Moment bounds for a ligand-bridged ring of ions of spin 1, 1/2 and 1/2, with an extra electron

The cluster has seven orbitals and 11 electrons, with model parameters in eV:
- ion A: orbitals d₁ and d₂ at ε = −4.4; U = 4, J = 0.8
- ligands L, M and P: orbital p at ε = 0; no interaction
- ions B and C: orbital d₁ at ε = −2; U = 4
Each atom has Σ εᵢnᵢ + U Σ nᵢ↑nᵢ↓, plus Kanamori's (U − 5J/2)nᵢnⱼ − 2J Sᵢ·Sⱼ + J(c†ᵢ↑c†ᵢ↓cⱼ↓cⱼ↑ + h.c.) for each pair of its orbitals. The hopping −t Σσ (c†ᵢσ cⱼσ + h.c.) has t = 1 for A(d₁)–L(p), B(d₁)–L(p), B(d₁)–M(p), C(d₁)–M(p), C(d₁)–P(p) and A(d₁)–P(p).

E(S) is this finite model's lowest energy with total spin S, measured from −9.2 eV, the rounded minimum without hopping. Do high-degree operators on single atoms or bilinears between atoms give the better lower bound?

Bounds are rounded outwards (lower ones down, upper ones up). Gaps and percentages come from the printed numbers, and those marked ≤ are rounded up.

Writing n(s) for n electrons with spin s, the interacting atoms have these lowest energies at and near their fillings:
- A: 1(1/2) at −4.4; 2(0) at −5.6; 2(1) at −7.2; 3(1/2) at −5.2
- B and C: 0(0) at 0; 1(1/2) at −2; 2(0) at 0

Without hopping, a lowest state has 2(1) on A, 2(0) on L, 1(1/2) on B, 2(0) on M, 2(0) on C and 2(0) on P, at −7.2 − 2. With it, numerical eigenvectors give E(1/2) ≤ −2.1822 and E(3/2) ≤ −1.8487. For certified lower bounds we minimize ⟨H⟩ over symmetric moments that make ⟨X†Y⟩ positive semidefinite for X and Y in one list for the whole cluster, in a state annihilated by Σnᵢ − 11, by the total Sᶻ − S and S⁺, and by operators that lead to an impossible sector. The list always has 1, c, c† and the bilinears within each atom.

One route adds the bilinears between atoms, which gives the D, Q and G conditions. The other makes each interacting atom's density matrix positive, and adds the spin-½ parts of its cubic operators c†cc and quintic ones c†c†ccc, with adjoints, in which just one orbital, a hopping one, appears an odd number of times. For example, with A's orbitals numbered in order, the commutator of c₁↑ with that atom's energy is −4.4c₁↑ + 4n₁↓c₁↑ + 1.6n₂↑c₁↑ + 2.4n₂↓c₁↑ − 0.8S⁻₂c₁↓ + 0.8c†₁↓c₂↓c₂↑. Spin dressing adds Sᶻc↑ + S⁻c↓, with an ion's spin and another atom's hopping electron.

constraints | moments for each S | seconds | E(1/2) ≥ | E(3/2) ≥ | gap/|E(1/2)|
atomic density matrices | 114, 114 | 0.1 | −2.887 | −1.994 | 32%
those + cubic | 158, 158 | 0.3 | −2.424 | −1.8488 | 11%
those + cubic + quintic | 190, 190 | 0.2 | −2.424 | −1.8488 | 11%
DQG | 595, 595 | 1.4 | −2.1986 | −1.8488 | 0.75%
DQG + atomic density matrices | 600, 600 | 2.9 | −2.1986 | −1.8488 | 0.75%
both routes | 642, 642 | 3.1 | −2.1978 | −1.8488 | 0.71%
both + spin dressing | 860, 860 | 7.6 | −2.1954 | −1.8488 | 0.60%

For the doublet, which hopping takes down to −2.18 eV, the atomic route leaves 15 times the gap that DQG does. The trial states put the quartet 333.5 meV above the doublet, and the table proves at least 333.4 meV. These are some uncertified optimal moments for S = 1/2, each rounded on its own, where a hop is Σσ (c†c + h.c.).

mean of | first row | with cubic | DQG | last row | trial state, symmetrized
electrons in A(d₁) | 1.000 | 1.034 | 1.305 | 1.259 | 1.058
electrons in A(d₂) | 2.000 | 1.998 | 1.468 | 1.570 | 1.996
electrons in L(p) | 1.787 | 1.796 | 1.825 | 1.825 | 1.832
electrons in B(d₁) | 1.350 | 1.313 | 1.404 | 1.385 | 1.295
electrons in M(p) | 1.727 | 1.751 | 1.768 | 1.752 | 1.693
spin squared on A | 0.750 | 0.685 | 0.999 | 0.927 | 0.647
spin squared on B | 0.488 | 0.508 | 0.436 | 0.449 | 0.513
hop A(d₁)–L(p) | 0.811 | 0.681 | 0.538 | 0.545 | 0.547
hop L(p)–B(d₁) | 0.521 | 0.579 | 0.556 | 0.551 | 0.536
hop B(d₁)–M(p) | 0.811 | 0.708 | 0.656 | 0.690 | 0.815
spin product of A and B | −0.139 | −0.187 | −0.123 | −0.093 | 0.012

Scaling every hopping changes the comparison as follows.

S | factor | E(S) ≤ | with cubic | gap | DQG | gap
1/2 | 0.25 | −0.1768 | −0.1874 | 6.0% | −0.334 | 89%
1/2 | 0.5 | −0.6577 | −0.7282 | 11% | −0.7474 | 14%
1/2 | 2 | −6.53364 | −6.772 | 3.6% | −6.53366 | ≤0.01%
1/2 | 4 | −16.17904 | −16.337 | 0.98% | −16.17905 | ≤0.01%
3/2 | 0.25 | −0.15417 | −0.1562 | 1.3% | −0.15418 | ≤0.01%
3/2 | 0.5 | −0.56678 | −0.5683 | 0.27% | −0.56679 | ≤0.01%
3/2 | 2 | −5.18608 | −5.18609 | ≤0.01% | −5.18609 | ≤0.01%
3/2 | 4 | −12.72816 | −12.72817 | ≤0.01% | −12.72817 | ≤0.01%